Testing second-order perturbation theory for a hindered plane rotor

(a) A plane rotor has H = −d²/dθ² + V with V = cos θ − 4 cos 2θ, on 2π-periodic functions and in units of its rotational constant. E₀ is its lowest energy. Let C be the energy through second order in P = V. First order is too high and the second-order term is negative, which suggests E₀ ≥ C. Prove or refute this.
(b) As in (a), with V = 3 cos θ − 4 cos 2θ.

Bounds are rounded outwards (lower ones down, upper ones up). Gaps and percentages come from the rounded numbers as printed.

(a) The ground state has no node, so work among states even in θ. With c = cos θ ∈ [−1, 1], V = −8c² + c + 4.

Without P = −8c² + c + 4 the state is φ = 1, at energy 0. Averaging over the normalized measure, ⟨cⁿ⁺²⟩/⟨cⁿ⟩ = (n + 1)/(n + 2) and odd moments vanish, so ⟨c²⟩ = 1/2 and ⟨c⁴⟩ = 3/8. Then the first order is ⟨−8c² + c + 4⟩ = −4 + 4 = 0. The correction gφ solves −g″ = 8c² − c − 4, and matching powers gives g = 2c² − c. The second order is
  ⟨gP⟩ = ⟨−16c⁴ + 10c³ + 7c² − 4c⟩ = −6 + 7/2 = −5/2
so C = −5/2 = −2.5.

For real W(θ), integrating ‖ψ′ + Wψ‖² by parts gives H = A†A + U, with A = d/dθ + W and U = V + W′ − W². As A†A ≥ 0, E₀ ≥ inf U, and a number lies under U if the difference can be written with no negative term. With W = (kc² + bc + a) sin θ, U = k²c⁶ + 2bkc⁵ + (2ak + b² − k²)c⁴ + (2ab − 2bk + 3k)c³ + (a² − 2ak − b² + 2b − 8)c² + (−2ab + a − 2k + 1)c − a² − b + 4, and inf U is largest near a = −1.78, b = 1.62 and k = 0.775. For W = (4c²/5 + 8c/5 − 9/5) sin θ,
  W′ = 12c³/5 + 16c²/5 − 17c/5 − 8/5 and W² = −16c⁶/25 − 64c⁵/25 + 24c⁴/25 + 208c³/25 − 89c²/25 − 144c/25 + 81/25
  U = 16c⁶/25 + 64c⁵/25 − 24c⁴/25 − 148c³/25 − 31c²/25 + 84c/25 − 21/25
  U + 12/5 = (c + 1)(1 − c)[(c + 2/3)²[(1 − c)(16c/25 + 176/75) + 8/15] + (188c/675 + 7/25)] ≥ 0
so E₀ ≥ −12/5 = −2.4. That exceeds C, so the claim is true here.

Upper bound. The mean energy of any trial state is at least E₀. Take ψ = 1 − 3c, so that ψ′ = 3 sin θ. Averaging over the normalized measure, ⟨cⁿ⁺²⟩/⟨cⁿ⟩ = (n + 1)/(n + 2) and odd moments vanish, so ⟨c²⟩ = 1/2 and ⟨c⁴⟩ = 3/8. Then
  norm = ⟨9c² − 6c + 1⟩ = 9/2 + 1 = 11/2
  kinetic = ⟨−9c² + 9⟩ = −9/2 + 9 = 9/2
  potential = ⟨−72c⁴ + 57c³ + 22c² − 23c + 4⟩ = −27 + 11 + 4 = −12
and E₀ ≤ (9/2 − 12)/(11/2) = −15/11 < −1.363.

A more flexible state does better. Take ψ = 1 − 5c + 6c², so that ψ′ = (5 − 12c) sin θ. With ⟨c⁶⟩ = 5/16 as well,
  norm = ⟨36c⁴ − 60c³ + 37c² − 10c + 1⟩ = 27/2 + 37/2 + 1 = 33
  kinetic = ⟨−144c⁴ + 120c³ + 119c² − 120c + 25⟩ = −54 + 119/2 + 25 = 61/2
  potential = ⟨−288c⁶ + 516c⁵ − 212c⁴ − 123c³ + 130c² − 39c + 4⟩ = −90 − 159/2 + 65 + 4 = −201/2
and E₀ ≤ (61/2 − 201/2)/33 = −70/33 < −2.121.

So −2.400 ≤ E₀ ≤ −2.121, a gap of 11% of the zero-point energy (2.65). Numerically (uncertified) E₀ ≈ −2.3502. On the same scale the lower bound misses it by 1.9%, and the upper bounds −1.363 and −2.121 by 37% and 8.6%. C = −2.5 lies below the numerical E₀ by 5.7% of that scale.

(b) With c = cos θ ∈ [−1, 1], V = −8c² + 3c + 4.

Without P = −8c² + 3c + 4 the state is φ = 1, at energy 0. Averaging over the normalized measure, ⟨cⁿ⁺²⟩/⟨cⁿ⟩ = (n + 1)/(n + 2) and odd moments vanish, so ⟨c²⟩ = 1/2 and ⟨c⁴⟩ = 3/8. Then the first order is ⟨−8c² + 3c + 4⟩ = −4 + 4 = 0. The correction gφ solves −g″ = 8c² − 3c − 4, and matching powers gives g = 2c² − 3c. The second order is
  ⟨gP⟩ = ⟨−16c⁴ + 30c³ − c² − 12c⟩ = −6 − 1/2 = −13/2
so C = −13/2 = −6.5.

With W = a sin θ, U = (a² − 8)c² + (a + 3)c + 4 − a², and inf U is largest near a = −2.84. For W = −(17/6) sin θ,
  W′ = −17c/6 and W² = 289/36 − 289c²/36
  U = c²/36 + c/6 − 145/36
  U + 25/6 = c²/36 + c/6 + 5/36 = (c + 1)(c/36 + 5/36) ≥ 0
so E₀ ≥ −25/6 > −4.167. That exceeds C, so the claim is true here.

Upper bound. Take ψ = 1 − 2c, so that ψ′ = 2 sin θ. Averaging over the normalized measure, ⟨cⁿ⁺²⟩/⟨cⁿ⟩ = (n + 1)/(n + 2) and odd moments vanish, so ⟨c²⟩ = 1/2 and ⟨c⁴⟩ = 3/8. Then
  norm = ⟨4c² − 4c + 1⟩ = 2 + 1 = 3
  kinetic = ⟨−4c² + 4⟩ = −2 + 4 = 2
  potential = ⟨−32c⁴ + 44c³ − 4c² − 13c + 4⟩ = −12 − 2 + 4 = −10
and E₀ ≤ (2 − 10)/3 = −8/3 < −2.666.

A more flexible state does better. Take ψ = 1 − 8c + 9c², so that ψ′ = (8 − 18c) sin θ. With ⟨c⁶⟩ = 5/16 as well,
  norm = ⟨81c⁴ − 144c³ + 82c² − 16c + 1⟩ = 243/8 + 41 + 1 = 579/8
  kinetic = ⟨−324c⁴ + 288c³ + 260c² − 288c + 64⟩ = −243/2 + 130 + 64 = 145/2
  potential = ⟨−648c⁶ + 1395c⁵ − 764c⁴ − 202c³ + 272c² − 61c + 4⟩ = −405/2 − 573/2 + 136 + 4 = −349
and E₀ ≤ (145/2 − 349)/(579/8) = −2212/579 < −3.820.

So −4.167 ≤ E₀ ≤ −3.820, a gap of 12% of the zero-point energy (2.84). Numerically (uncertified) E₀ ≈ −4.1556. On the same scale the lower bound misses it by 0.40%, and the upper bounds −2.666 and −3.820 by 52% and 12%. C = −6.5 lies below the numerical E₀ by 83% of that scale.